Temple's inequality for a quartic-plus-sextic potential on the line

(a) A particle on the line has H = −d²/dx² + V with V = x⁶ − 2x⁴ (ħ²/2m = 1). E₀ is its lowest energy among odd states. Enclose E₀ from the mean and variance of H in simple states, with a proved bound on the next level.
(b) As in (a), with V = 9x⁶ − 2x⁴.

Bounds are rounded outwards (lower ones down, upper ones up), and energy variances are rounded up. Gaps and percentages come from the rounded numbers as printed.

(a) Writing ψ = xf(|x|) makes f a radial function in 3 dimensions, with ∇²f = f″ + 2f′/x and weight x². Below, x stands for |x|.

Let E₁ be the next level in this sector. The harmonic potential V₀ = 4x² has levels eₙ = 2(4n + 3). Since
  V − V₀ + 8 = x⁶ − 2x⁴ − 4x² + 8 = (x² − 2)²(x² + 2) ≥ 0
min–max gives E₁ ≥ 14 − 8 = 6.

If E₁ ≥ ρ, then (H − E₀)(H − ρ) ≥ 0, so a state of mean energy η < ρ and variance σ² gives Temple's bounds η − σ²/(ρ − η) ≤ E₀ ≤ η. Take ρ = 6.

For f = φ = e^(−x²), (H − 6)f = (x⁶ − 2x⁴ − 4x²)φ. Averaging over the normalized φ², ⟨xⁿ⁺²⟩/⟨xⁿ⟩ = (n + 3)/4, so ⟨x²⟩ = 3/4, ⟨x⁴⟩ = 15/16, ⟨x⁶⟩ = 105/64, ⟨x⁸⟩ = 945/256, ⟨x¹⁰⟩ = 10395/1024 and ⟨x¹²⟩ = 135135/4096. Then
  (f, (H − 6)f) = ⟨x⁶ − 2x⁴ − 4x²⟩ = 105/64 − 15/8 − 3 = −207/64
  ‖(H − 6)f‖² = ⟨x¹² − 4x¹⁰ − 4x⁸ + 16x⁶ + 16x⁴⟩ = 135135/4096 − 10395/256 − 945/64 + 105/4 + 15 = 77295/4096
so η = 6 − 207/64 = 177/64 and σ² = 77295/4096 − (207/64)² < 8.41. Thus E₀ ≥ 177/64 − 8.41/(6 − 177/64) > 0.16.

For f = (1 + 2x²)φ with φ = e^(−3x²/2), (H − 2)f = (2x⁸ − 3x⁶ − 20x⁴ + 29x² − 5)φ. Averaging over the normalized φ², ⟨xⁿ⁺²⟩/⟨xⁿ⟩ = (n + 3)/6, so ⟨x²⟩ = 1/2, ⟨x⁴⟩ = 5/12, ⟨x⁶⟩ = 35/72, ⟨x⁸⟩ = 35/48, ⟨x¹⁰⟩ = 385/288, ⟨x¹²⟩ = 5005/1728, ⟨x¹⁴⟩ = 25025/3456 and ⟨x¹⁶⟩ = 425425/20736. Then
  ‖f‖² = ⟨4x⁴ + 4x² + 1⟩ = 5/3 + 2 + 1 = 14/3
  (f, (H − 2)f) = ⟨4x¹⁰ − 4x⁸ − 43x⁶ + 38x⁴ + 19x² − 5⟩ = 385/72 − 35/12 − 1505/72 + 95/6 + 19/2 − 5 = 67/36
  ‖(H − 2)f‖² = ⟨4x¹⁶ − 12x¹⁴ − 71x¹² + 236x¹⁰ + 206x⁸ − 1130x⁶ + 1041x⁴ − 290x² + 25⟩ = 425425/5184 − 25025/288 − 355355/1728 + 22715/72 + 3605/24 − 19775/36 + 1735/4 − 145 + 25 = 50975/2592
so η = 2 + (67/36)/(14/3) = 403/168 and σ² = (50975/2592)/(14/3) − (67/168)² < 4.06. Thus E₀ ≥ 403/168 − 4.06/(6 − 403/168) > 1.27.

So 1.27 ≤ E₀ ≤ 2.40, a gap of 34% of the height above the bottom of the well (3.36). Numerically (uncertified) E₀ ≈ 2.173. On the same scale the lower bounds 0.16 and 1.27 miss it by 60% and 27%, and the upper bounds 2.77 and 2.40 by 18% and 6.8%. By Eckart's inequality the last state has a squared overlap of at least (ρ − η)/(ρ − E₀) ≥ (605/168)/(6 − 1.27) ≥ 0.76 with the true one.

(b) The harmonic potential V₀ = 16x² has levels eₙ = 4(4n + 3). Since
  V − V₀ + 10 = 9x⁶ − 2x⁴ − 16x² + 10 = 9x²(x² − 2/3)² + 10(x² − 1)² ≥ 0
min–max gives E₁ ≥ 28 − 10 = 18.

Take ρ = 18.

For f = φ = e^(−9x²/4), (H − 27/2)f = (9x⁶ − 2x⁴ − 81x²/4)φ. Averaging over the normalized φ², ⟨xⁿ⁺²⟩/⟨xⁿ⟩ = (n + 3)/9, so ⟨x²⟩ = 1/3, ⟨x⁴⟩ = 5/27, ⟨x⁶⟩ = 35/243, ⟨x⁸⟩ = 35/243, ⟨x¹⁰⟩ = 385/2187 and ⟨x¹²⟩ = 5005/19683. Then
  (f, (H − 27/2)f) = ⟨9x⁶ − 2x⁴ − 81x²/4⟩ = 35/27 − 10/27 − 27/4 = −629/108
  ‖(H − 27/2)f‖² = ⟨81x¹² − 36x¹⁰ − 721x⁸/2 + 81x⁶ + 6561x⁴/16⟩ = 5005/243 − 1540/243 − 25235/486 + 35/3 + 1215/16 = 194165/3888
so η = 27/2 − 629/108 = 829/108 and σ² = 194165/3888 − (629/108)² < 16.1. Thus E₀ ≥ 829/108 − 16.1/(18 − 829/108) > 6.11.

So 6.11 ≤ E₀ ≤ 7.68, a gap of 22% of the height above the bottom of the well (6.98). Numerically (uncertified) E₀ ≈ 6.969. On the same scale the lower bound misses it by 12%, and the upper by 10%. By Eckart's inequality this state has a squared overlap of at least (ρ − η)/(ρ − E₀) ≥ (1115/108)/(18 − 6.11) ≥ 0.86 with the true one.